Saturation field of competing exchange on a seven-coordinated trigonal net, J = (−1, 1, 1)

Spins 1/2 sit on an infinite seven-coordinated trigonal net. Its 3D cell has two sites (A1, A2), and A2(−1,−1,0) is A2 shifted by (−1,−1,0) cells. Each cell's seven bonds form three symmetry classes:
class 1, J₁ = −1: A1–A2(−1,−1,0), A1–A2(−1,0,−1), A1–A2(0,−1,−1) (making sheets)
class 2, J₂ = 1: A1–A2 (making dimers)
class 3, J₃ = 1: A1–A2(−1,0,0), A1–A2(0,−1,0), A1–A2(0,0,−1) (making sheets)
H = Σ J Sᵢ·Sⱼ − h Σ Sᶻᵢ counts each bond once, with ħ = 1. Bound h*, the least h at which the fully polarized state is a ground state.

Bounds are rounded outwards (lower ones down, upper ones up). Gaps come from the printed bounds.

Let p₁, p₂, p₃ average the singlet projector Π = 1/4 − S·S by class, and n average ν = 1/2 − Sᶻ. A cell's energy exceeds the polarized state's by 3p₁ − p₂ − 3p₃ + 2hn. Since 0 ≤ Πᵢⱼ ≤ νᵢ + νⱼ, and the antiferromagnetic couplings sum to 4 at A1, h* ≤ 4.

Give a magnon, or one flipped spin, the amplitudes u = 1, 1 on A1, A2, changing sign with each step along the first, second or third axis. A bond's Π is then (Δu)²/2, and by class Σ(Δu)² is 0, 0 and 3 × 2² = 12. So h* ≥ 12/(2 × 2) = 3.

This optimized state lies below the polarized one for h under its entry, by interval arithmetic.
state | h* ≥
one magnon, with Bloch phases (120°, 120°, 120°) per cell | 3.145
A search for compact bound states of two, three or four magnons found none that beats one magnon.

Spread the coefficients of 3p₁ − p₂ − 3p₃ + 2hn over a cluster to make an operator W, perhaps with added terms whose weights cancel over equivalent places. If W ≥ 0, then summing its symmetry copies shows that no state lies below the polarized one, so h* ≤ h. Here is one of 12 clusters tried with tuned weights, the best trade-off of bound and simplicity in its size range:
I, a square with two of its 18 neighbours: A1, A2, A1(1,0,0), A2(0,−1,0), A1(0,1,0), A2(−1,0,0)
The table has the best h at which a search by Newton's method certified each, to 0.001, with the number of free weights in brackets.
cluster | sites | equal weights | tuned weights | added pair terms | added three-site terms | gap relative to 3.145 | seconds
I | 6 | 5.535 | 3.146 (1) | none free | none free | 0.032% | 1

At h = 3.15, number the sites of I from 1 to 6 and share out these weights evenly:
Π, class 1, total 3: 3 over 3–4, 5–6
Π, class 2, total −1: −1 over 1–2
Π, class 3, total −3: −3 over 1–4, 1–6, 2–3, 2–5
ν, total 6.3: 3.83 over 1, 2; 2.47 over 3, 4, 5, 6
With 1 to 6 flipped spins, W's lowest levels are 0.00090, 0.099, 0.37, 0.69, 2.6, 6.3. Interval Cholesky factorization proves W ≥ 0.00089 outside the polarized state, where it vanishes, so h* ≤ 3.15. The table's 3.146 comes from a separate certificate at that h, with the weights tuned to seven decimals.

The best upper bound is the table's entry for I with tuned weights, whose certificate isn't printed. So 3.145 ≤ h* ≤ 3.146. The two sides are only 0.001 apart.